Order of two Bloch levels at k = (1/2, 1/2, 0) in a base-centred orthorhombic lattice with space group Cmc2₁

A particle in the infinite continuum has H = −∇² + V, with

V = 0.6 C₁ − 0.3 C₂ − 0.2 C₃
C₁ = cos x cos y
C₂ = sin 2y sin z
C₃ = sin 2z

The coordinates are the phases bᵢ·r of the conventional cell's reciprocal basis, so ∇² = ∂x² + 1.5∂y² + 2∂z², with energies in units of ħ²b₁²/2m. Reciprocal vectors G = (h, j, l) have integer entries with h + j even, and |G|² = h² + 1.5j² + 2l².

At Bloch vector k = (1/2, 1/2, 0), sector A is odd under (x, y, z) → (−x, −y, z + π). Sector B is even under (−x, −y, z + π). Bound their lowest levels, E_A and E_B, and Δ = E_B − E_A.

Bounds are rounded outwards (lower ones down, upper ones up). Percentages and bounds on Δ come from the printed numbers.

Term by term V ≥ −(0.6×1 + 0.3×1 + 0.2×1) = −1.1, and subdividing the cell proves V ≥ v = −0.922.

Sector A has symmetrized waves of kinetic energy 0.625, 2.625, 2.625, …, of which twelve are needed.

function | kinetic energy t | mean square
f₁ = sin(x/2 + y/2) | 0.625 | 1/2
f₂ = sin(3x/2 − y/2) | 2.625 | 1/2
f₃ = sin(x/2 − 3y/2) | 3.625 | 1/2
f₄ = sin(3x/2 + 3y/2) | 5.625 | 1/2
f₅ = cos(x/2 − 3y/2) sin z | 5.625 | 1/4
f₆ = sin(5x/2 + y/2) | 6.625 | 1/2
f₇ = cos(3x/2 + 3y/2) sin z | 7.625 | 1/4
f₈ = sin(x/2 + y/2) sin 2z | 8.625 | 1/4
f₉ = sin(5x/2 − 3y/2) | 9.625 | 1/2
f₁₀ = sin(3x/2 − y/2) sin 2z | 10.625 | 1/4
f₁₁ = cos(x/2 + 5y/2) sin z | 11.625 | 1/4
f₁₂ = cos(3x/2 − 5y/2) sin z | 13.625 | 1/4

C₁f₁ = −(1/4) f₁ + (1/4) f₂ − (1/4) f₃ + (1/4) f₄
C₂f₁ = (1/2) f₅ − (1/2) f₁₁
C₃f₁ = f₈
Vf₁ = −0.15 f₁ + 0.15 f₂ − 0.15 f₃ + 0.15 f₄ − 0.15 f₅ − 0.2 f₈ + 0.15 f₁₁
C₁f₂ = (1/4) f₁ + (1/4) f₃ + (1/4) f₆ + (1/4) f₉
C₂f₂ = −(1/2) f₇ + (1/2) f₁₂
C₃f₂ = f₁₀
Vf₂ = 0.15 f₁ + 0.15 f₃ + 0.15 f₆ + 0.15 f₇ + 0.15 f₉ − 0.2 f₁₀ − 0.15 f₁₂

So f₁ has energy θ = 0.625 − 0.15 = 0.475, and squared couplings (after normalization) w₂ = 0.15² = 0.0225, w₃ = 0.15² = 0.0225, w₄ = 0.15² = 0.0225, w₅ = 0.15²/2 = 0.01125, w₈ = 0.2²/2 = 0.02 and w₁₁ = 0.15²/2 = 0.01125. Orthogonal to f₁ and f₂, H ≥ t + v ≥ 2.625 − 0.922 = 1.703. So E = 0.4414 is a lower bound if the Schur complement of H − E on f₁ and f₂ is nonnegative. Each other function lowers that by at most the product of its couplings over t + v − E, which leaves 1/2 × [[a, b], [b, c]], with
a = 0.0336 − 0.0225/2.2616 − 0.03375/4.2616 − 0.02/7.2616 − 0.01125/10.2616 ≥ 0.01188
c = 2.1836 − 0.0225/2.2616 − 0.0225/5.2616 − 0.01125/6.2616 − 0.0225/8.2616 − 0.02/9.2616 − 0.01125/12.2616 ≥ 2.16177
|b| = |0.15 + 0.0225/2.2616| ≤ 0.15995
As a > 0 and ac ≥ b², E_A ≥ 0.4414. From above, f₁ + u f₂ has energy (0.475 + 0.3 u + 2.625 u²)/(1 + u²), and u = −0.069 gives E_A ≤ 0.4646.

Sector B starts at t = 0.625, 2.625, 2.625, …, of which twelve are needed.

function | t | mean square
g₁ = cos(x/2 + y/2) | 0.625 | 1/2
g₂ = cos(3x/2 − y/2) | 2.625 | 1/2
g₃ = cos(x/2 − 3y/2) | 3.625 | 1/2
g₄ = cos(3x/2 + 3y/2) | 5.625 | 1/2
g₅ = sin(x/2 − 3y/2) sin z | 5.625 | 1/4
g₆ = cos(5x/2 + y/2) | 6.625 | 1/2
g₇ = sin(3x/2 + 3y/2) sin z | 7.625 | 1/4
g₈ = cos(x/2 + y/2) sin 2z | 8.625 | 1/4
g₉ = cos(5x/2 − 3y/2) | 9.625 | 1/2
g₁₀ = cos(3x/2 − y/2) sin 2z | 10.625 | 1/4
g₁₁ = sin(x/2 + 5y/2) sin z | 11.625 | 1/4
g₁₂ = sin(3x/2 − 5y/2) sin z | 13.625 | 1/4

C₁g₁ = (1/4) g₁ + (1/4) g₂ + (1/4) g₃ + (1/4) g₄
C₂g₁ = −(1/2) g₅ + (1/2) g₁₁
C₃g₁ = g₈
Vg₁ = 0.15 g₁ + 0.15 g₂ + 0.15 g₃ + 0.15 g₄ + 0.15 g₅ − 0.2 g₈ − 0.15 g₁₁
C₁g₂ = (1/4) g₁ + (1/4) g₃ + (1/4) g₆ + (1/4) g₉
C₂g₂ = (1/2) g₇ − (1/2) g₁₂
C₃g₂ = g₁₀
Vg₂ = 0.15 g₁ + 0.15 g₃ + 0.15 g₆ − 0.15 g₇ + 0.15 g₉ − 0.2 g₁₀ + 0.15 g₁₂

Here θ = 0.625 + 0.15 = 0.775, and w₂ = 0.15² = 0.0225, w₃ = 0.15² = 0.0225, w₄ = 0.15² = 0.0225, w₅ = 0.15²/2 = 0.01125, w₈ = 0.2²/2 = 0.02 and w₁₁ = 0.15²/2 = 0.01125. Keeping g₁ and g₂, with E = 0.7406 below 2.625 − 0.922:
a = 0.0344 − 0.0225/1.9624 − 0.03375/3.9624 − 0.02/6.9624 − 0.01125/9.9624 ≥ 0.01041
c = 1.8844 − 0.0225/1.9624 − 0.0225/4.9624 − 0.01125/5.9624 − 0.0225/7.9624 − 0.02/8.9624 − 0.01125/11.9624 ≥ 1.86051
|b| = |0.15 − 0.0225/1.9624| ≤ 0.13854
As a > 0 and ac ≥ b², E_B ≥ 0.7406. From above, g₁ + u g₂ has energy (0.775 + 0.3 u + 2.625 u²)/(1 + u²), and u = −0.081 gives E_B ≤ 0.7630.

So far 0.276 ≤ Δ ≤ 0.3216, which already puts A lower. Now let P project on a sector's n functions of least kinetic energy, listed above or not. Ritz's upper bound ignores the rest. Schur's lower bound keeps the couplings to them, but lowers V to −0.922 among them. Aronszajn's lowers W = V + 0.922 ≥ 0 to WP(PWP)⁻¹PW, and also bounds the second level, which Temple's inequality needs.

sector | n | Ritz (upper) | Schur | Aronszajn | Temple | (upper − best lower)/splitting | time
A | 1 | 0.475 | 0.435 | 0.437 | 0.385 | 13% | 4 ms
A | 4 | 0.465 | 0.441 | 0.442 | 0.420 | 7.7% | 4 ms
A | 10 | 0.4500 | 0.4459 | 0.4460 | 0.4347 | 1.3% | 5 ms
A | 28 | 0.446335 | 0.446314 | 0.446315 | 0.446205 | 0.0067% | 7 ms
A | 63 | 0.4463175 | 0.4463160 | 0.4463160 | 0.4463018 | 0.00050% | 14 ms
B | 1 | 0.775 | 0.728 | 0.729 | 0.656 | 15% | 5 ms
B | 4 | 0.763 | 0.740 | 0.741 | 0.709 | 7.3% | 5 ms
B | 10 | 0.7494 | 0.7453 | 0.7453 | 0.7297 | 1.4% | 5 ms
B | 28 | 0.745827 | 0.745805 | 0.745805 | 0.745641 | 0.0073% | 7 ms
B | 63 | 0.7458080 | 0.7458064 | 0.7458064 | 0.7457863 | 0.00053% | 14 ms

Hence 0.2994889 ≤ Δ ≤ 0.2994920, and A is lower. Among all the levels at this k (uncertified), E_A is band 1 and E_B is band 2.

First-order perturbation theory gives Δ = 0.3. Second order gives 0.475 − 0.0225/2 − 0.0225/3 − 0.03375/5 − 0.02/8 − 0.01125/11 ≈ 0.4459773 for A, which is provably too low, by about 0.11% of |Δ|. For B it gives 0.775 − 0.0225/2 − 0.0225/3 − 0.03375/5 − 0.02/8 − 0.01125/11 ≈ 0.7459773, which is provably too high, by about 0.057% of |Δ|.

Against E_A ≈ 0.446316 (from a more precise calculation), at n = 10 the Ritz value, 0.449971, is 0.003655 too high and the Schur bound, 0.445964, is 0.000352 too low. The omitted part of the state has mean kinetic energy 9.3 and mean potential −0.17 (uncertified), where the bound assumes −0.922. Giving every omitted function the least of their kinetic energies, 6.625, makes the Schur bound 0.443768, which multiplies its error by 7.2. Using the floor −1.1 instead makes the Schur bound 0.445871, which multiplies its error by 1.3.